The terms of spin 1/2 of h⁷ with Coulomb repulsion in a trap: a test of Hund's first rule by pair counting

Seven electrons occupy the 22 states of one l = 5 shell, without spin–orbit coupling. With n_λ the number of pairs of orbital angular momentum λ,
H = 100 n₀ + 45 n₁ + 33 n₂ + 9 n₃ + 3 n₄ − 12 n₅ − 12 n₆ − 21 n₇ − 12 n₈ − 16 n₉ + 29 n₁₀,
scaled and rounded from Coulomb repulsion between nodeless oscillator orbitals, less its monopole part. Bound E, the lowest of the 1,512 terms of spin 1/2, and compare it with the term that Hund's rules pick.

Bounds are rounded outwards (lower ones down, upper ones up), the certificate's collected terms down, and the distance to Hund's term up. Gaps and percentages come from the printed numbers.

Hund's term ⁸T occurs once and contains the determinant with m = 5, 4, 3, 2, 1, 0, −1 up. That has n₁ = 9/11, n₃ = 21/11, n₅ = 46/13, n₇ ≈ 5.79 and n₉ ≈ 8.95, so, from the unrounded numbers, E(⁸T) ≈ −253.15. Likewise m = 5, 4, 3, 2 up and m = 5, 4, 3 down is a ²(L = 26) state with n₅ = 21/26, n₆ = 21/34, n₇ ≈ 3.60, n₈ = 75/38, n₉ = 309/34 and n₁₀ ≈ 4.91, so, from the unrounded numbers, E ≤ −119.5.

Minimizing ⟨H⟩ over mean n_λ ≥ 0, under conditions that every state obeys, bounds E from below. Of the 21 pairs, spin 1/2 makes Y = n₁ + n₃ + n₅ + n₇ + n₉ = S(S + 1)/2 + 3·7·5/8 = 27/2 triplets. So E ≥ −373.5, at n₆ = 15/2 and n₇ = 27/2. The squares of the charge and spin multipoles of rank k ≤ 10 can't be negative: G_k = 7 + 2 Σ R_k n_λ ≥ 0 and G′_k = 21 + 2 (Σ_(λ odd) − 3 Σ_(λ even)) R_k n_λ ≥ 0, with the 6j symbol R_k = 11(−1)^λ{5 5 λ; 5 5 k}. With v particles unpaired (the seniority), the quasi-spin Casimir gives n₀ = (7 − v)(17 − v)/44. The levels divide into 1 with v = 1, 29 with v = 3, 283 with v = 5 and 1,199 with v = 7, so n₀ ≤ 24/11.

Each step imposes the violated condition that raises the bound most. Bounds come from the unrounded minima.
1. G₂ = 7 + (390 n₀ + 351 n₁ + 277 n₂ + 176 n₃ + 60 n₄ − 55 n₅ − 149 n₆ − 198 n₇ − 174 n₈ − 45 n₉ + 225 n₁₀)/195 is −12.4 there. Imposing G₂ ≥ 0 gives E ≥ −280.2, at n₄ ≈ 1.722, n₆ ≈ 5.778 and n₉ = 27/2. In its place, G₆ (which was −4.4) would give no gain and G′₇ (which was −5.3) would give no gain.
2. G₄ = 7 + (234 n₀ + 156 n₁ + 36 n₂ − 69 n₃ − 107 n₄ − 60 n₅ + 36 n₆ + 96 n₇ + 36 n₈ − 108 n₉ + 36 n₁₀)/117 is −5.26 there. Imposing G₄ ≥ 0 gives E ≥ −249.1, at n₃ ≈ 2.54, n₆ = 15/2, n₇ ≈ 1.32 and n₉ ≈ 9.63. In its place, G₅ (which was −4.3) would give −275.8, G′₃ (which was −7.7) would give −277.1 and G₃ (which was −0.061) would give −280.1.
3. G₅ = 7 − (156 n₀ + 78 n₁ − 22 n₂ − 72 n₃ − 40 n₄ + 33 n₅ + 59 n₆ − 6 n₇ − 66 n₈ + 45 n₉ − 9 n₁₀)/78 is −1.78 there. Imposing G₅ ≥ 0 gives E ≥ −247.6, at n₃ ≈ 1.925, n₄ ≈ 1.524, n₆ ≈ 5.976, n₇ ≈ 2.509 and n₉ ≈ 9.066. In its place, G′₃ (which was −5.0) would give −248.0.
4. G′₃ = 21 + (2730 n₀ − 728 n₁ + 1232 n₂ − 43 n₃ − 805 n₄ + 420 n₅ − 1036 n₆ + 56 n₇ + 924 n₈ − 420 n₉ − 900 n₁₀)/455 is −3.5 there. Imposing G′₃ ≥ 0 gives E ≥ −246.3, at n₂ ≈ 0.707, n₃ ≈ 0.401, n₄ ≈ 2.31, n₆ ≈ 4.48, n₇ ≈ 3.35 and n₉ ≈ 9.75.
Now all 21 hold. For a certificate, subtract the conditions with rounded multipliers, collect terms, and give all 21 pairs the lowest coefficient:
H ≥ H − 19.52 G₂ − 5.507 G₄ − 0.4921 G₅ − 0.372 G′₃ + 8.223 (Y − 27/2)
≥ −297.457 + 48.698 n₀ + 11.831 n₁ + 2.431 n₂ + 2.433 n₃ + 2.435 n₄ + 4.417 n₅ + 2.440 n₆ + 2.441 n₇ + 2.551 n₈ + 2.438 n₉ + 5.461 n₁₀
≥ −297.457 + 21·2.431 ≥ −246.5. The unrounded certificate, which isn't printed, proves the stronger −246.3.

The best S = 1/2 vector in 2,936 determinants, with n_λ ≈ 0.09, 0.21, 0.56, 0.54, 1.34, 1.37, 2.14, 3.56, 2.26, 7.81, 1.11, gives E ≤ −191.2. Its excess of 55.3 over −246.5 comes from the certificate's terms (multiplier times value in the unrounded state), led by 19.52·1.08 for G₂ (38%), 5.507·2.78 for G₄ (28%), 0.372·12.3 for G′₃ (8%), 46.267·0.0870 for n₀ (7%) and 3.03·1.11 for n₁₀ (6%). The linear program (7 ms) leaves a gap of 89% of 62.0, that vector's distance to ⁸T. For O cubic in the fermion operators, O†O + OO† ≥ 0 has no three-body part. These T1 and T2 conditions (0.2 s) raise the bound to −218.1 (gap 43%).
So 35.0 ≤ E − E(⁸T) ≤ 62.0, with the lower bound from the run with T1 and T2, whose own certificate isn't printed. The terms of spin 1/2 obey Hund's first rule, as is proved from step 2 on.

Lower and upper bounds on the lowest term of each spin, measured from ⁸T:
S | how many | linear program | + T1, T2 | at most
7/2 | 24 | −43.3 | −22.8 | 0.0
5/2 | 286 | −21.4 | 2.9 | 29.5
3/2 | 1,114 | −5.5 | 22.0 | 50.2
1/2 | 1,512 | 6.8 | 35.0 | 62.0
The ground state has S = 7/2, and a change of spin costs at least 2.9.